The 5gπ level of CB¹⁰⁺ at R = 6 bohr

An electron in ℝ³ has H = −½Δ − 6/r_A − 5/r_B in atomic units, with A and B fixed 6 apart. In ξ = (r_A+r_B)/6 and η = (r_B−r_A)/6, 5gπ has axial angular momentum m = 1, no node in ξ and 3 nodes in η. We enclose the 5gπ eigenvalue E.

Bounds are rounded outwards (lower ones down, upper ones up). Gaps and percentages come from the printed numbers, unless stated otherwise.

At R = 0 the level is the 5g state of charge 11, at −121/50. 2pπ, 3dπ, 4fπ and 5gπ never cross, so at large R they end at −9/2 (n = 2 on A), −25/8 (n = 2 on B), −2 (n = 3 on A) and −25/18 (n = 3 on B), 5gπ with parabolic numbers n₁ = 0, n₂ = 1. The multipole series −25/18 − 6/R − 27/(5R²) + 54/(25R³) estimates −2.529, without proof.

With E = −(1/18)p², 2r_Ar_B(H−E) splits into
X = −∂(ξ²−1)∂ + 1/(ξ²−1) + p²(ξ²−1) − 66ξ on ξ > 1 and Y = −∂(1−η²)∂ + 1/(1−η²) + p²(1−η²) − 6η on |η| < 1.
Let α be X's lowest eigenvalue, and β Y's fourth. Both grow with p, and they cancel at the p of 5gπ. So any p and λ with α ≥ λ ≥ −β prove E ≥ −(1/18)p², and the reverse inequalities prove the reverse.

For a lower bound take p = 6.85 and λ = −47.5, and put ν = 66/2p = 660/137 and x = 13.7(ξ−1). Expand in Laguerre functions, f = √x e^(−x/2) Σ cₖLₖ⁽¹⁾(x), whose squared norms go as the binomials C(k+1,1). X is the diagonal 27.4(k+1) − ν(ν−1) − 66, plus D†D with D = x d/dx + x/2 − 523/137, minus 6.85/(x+27.4). D†D is a sum of squares that link neighbouring k. The last term is −1/4 plus more squares, since f²x/(x+27.4) is the minimum of (f−d)² + xd²/27.4 over a second series d with coefficients dₖ. Dropping the squares that reach k ≥ 2 can only lower X + 47.5. It leaves a diagonal tail ≥ 45.0 and this form, exact in the proof and rounded here:
−9.741c₀² + 35.32c₁² + (3.318c₀ + 2c₁)² + 0.25(c₀ − d₀)² + 0.5(c₁ − d₁)² + 0.01825(d₀ − d₁)².
Gaussian elimination, here and below on the exact form, gives the pivots 0.268 (d₀), 1.28 (c₀), 0.517 (d₁), 5.15 (c₁). Each negative one counts an eigenvalue under λ, and with no negative pivot, α ≥ −47.5.

On series Σ (2l+1)uₗPₗ⁽¹⁾(η) of associated Legendre functions, Y − 47.5 has the form Σ C(l+1,2)[(2l+1)(l²+l−53.5)uₗ² + 6(l+2)(uₗ−uₗ₊₁)² + 46.9225(l+2)(l+3)(uₗ−uₗ₊₂)²/(2l+3)]. Dropping the squares that reach l ≥ 10 leaves a tail ≥ 56.5 and this symmetric 9×9 band matrix:
l | diagonal | to l+1 | to l+2 | pivot
1 | −23.89 | −18 | −112.6 | −23.9
2 | −220.3 | −72 | −402.2 | −207
3 | −439.9 | −180 | −938.5 | 91.8
4 | −281.2 | −360 | −1792 | 43.3
5 | 1083 | −630 | −3032 | −147825
6 | 5020 | −1008 | −4730 | 1620
7 | 13557 | −1512 | −6956 | 12887
8 | 19724 | −2160 | – | 5703
9 | 40323 | – | – | 36291
With 3 negative pivots, β ≥ 47.5 and E ≥ −(1/18)(6.85)² ≥ −2.607.

For an upper bound keep every square, but set the coefficients with k ≥ 2 or l ≥ 10 to zero, which can only raise α and β. At p = 6.77, λ = −47.5 and ν = 3300/677, X + 47.5 gives
−10.56c₀² + 33.05c₁² + (3.374c₀ + 2c₁)² + 2(2.374c₁)² + 0.25(c₀ − d₀)² + 0.5(c₁ − d₁)² + 0.01846(d₀ − d₁)² + 0.05539d₁²,
which is about −4.1 at (d₀, c₀, d₁, c₁) = (5, 7, −1, −1), so α < −47.5. Y − 47.5 gives Σ C(l+1,2)[(2l+1)(l²+l−53.5)uₗ² + 6(l+2)(uₗ−uₗ₊₁)² + 45.8329(l+2)(l+3)(uₗ−uₗ₊₂)²/(2l+3)]:
l | diagonal | to l+1 | to l+2 | pivot
1 | −26.50 | −18 | −110.0 | −26.5
2 | −229.6 | −72 | −392.9 | −217
3 | −464.3 | −180 | −916.7 | −7.73
4 | −332.2 | −360 | −1750 | 4799
5 | 990.7 | −630 | −2962 | 12804
6 | 4868 | −1008 | −4620 | 146
7 | 13326 | −1512 | −6794 | 9614
8 | 29166 | −2160 | – | −156713
9 | 56096 | – | – | 52159
With 4 negative pivots, β < 47.5 and E < −2.546.

Keeping N Laguerre and L Legendre terms, and tuning p, gives these bounds on E. The spreads are the distances between the two bounds on α, and on β, at the true p.
N | L | α spread | β spread | lower | upper | gap/(−E) | time
0 | 0 | – | – | −10.8 | none | – | 5 ms
2 | 5 | 0.3 | 15 | −3.36 | −2.39 | 38% | 8 ms
2 | 7 | 0.3 | 3 | −2.74 | −2.54 | 7.8% | 8 ms
2 | 9 | 0.3 | 0.2 | −2.587 | −2.564 | 0.90% | 8 ms
3 | 11 | 0.0009 | 0.003 | −2.56678 | −2.56659 | 0.0074% | 9 ms
4 | 13 | 2×10⁻⁷ | 2×10⁻⁵ | −2.56660995 | −2.56660900 | 3.7×10⁻⁵% | 10 ms
4 | 15 | 2×10⁻⁷ | 7×10⁻⁸ | −2.566609062 | −2.566609048 | 5.5×10⁻⁷% | 10 ms
The first row, with no squares, solves 4p + 33/p − 1089/p² = 52.25. With long cuts but one whole group of squares omitted, the bound is −8.41 without p²(1−η²) (228% too low), −3.04 without 6(1−η) (18% too low), −3.01 without D†D (17% too low) and −2.5678 without the differences of the dₖ (0.046% too low). The estimate −2.529 was 1.5% too high.

Uncertified, the eigenfunctions of X and Y for 5gπ have ⟨ξ⟩ = 1.194, ⟨ξ²⟩ = 1.444, ⟨η⟩ = −0.394 and ⟨η²⟩ = 0.365. So ⟨1/r_A⟩ = (1/3)(1.194 − 0.394)/(1.444 − 0.365) = 0.247, ⟨1/r_B⟩ = (1/3)(1.194 + 0.394)/(1.444 − 0.365) = 0.491. Their unrounded values give ⟨−½Δ⟩ = 1.37 and, by the virial theorem, dE/dR = 0.20.

Changing B's charge at R = 6, cuts that reach a gap of 0.01% before rounding give:
Z_B | p | N | L | E
0 | 3.6 | 4 | 12 | [−0.72001, −0.71999]
1.25 | 4.4 | 4 | 11 | [−1.0975, −1.0973]
2.5 | 5.4 | 3 | 12 | [−1.6268, −1.6267]
3.75 | 6.1 | 3 | 11 | [−2.0522, −2.0519]
5 | 6.8 | 3 | 10 | [−2.5669, −2.5665]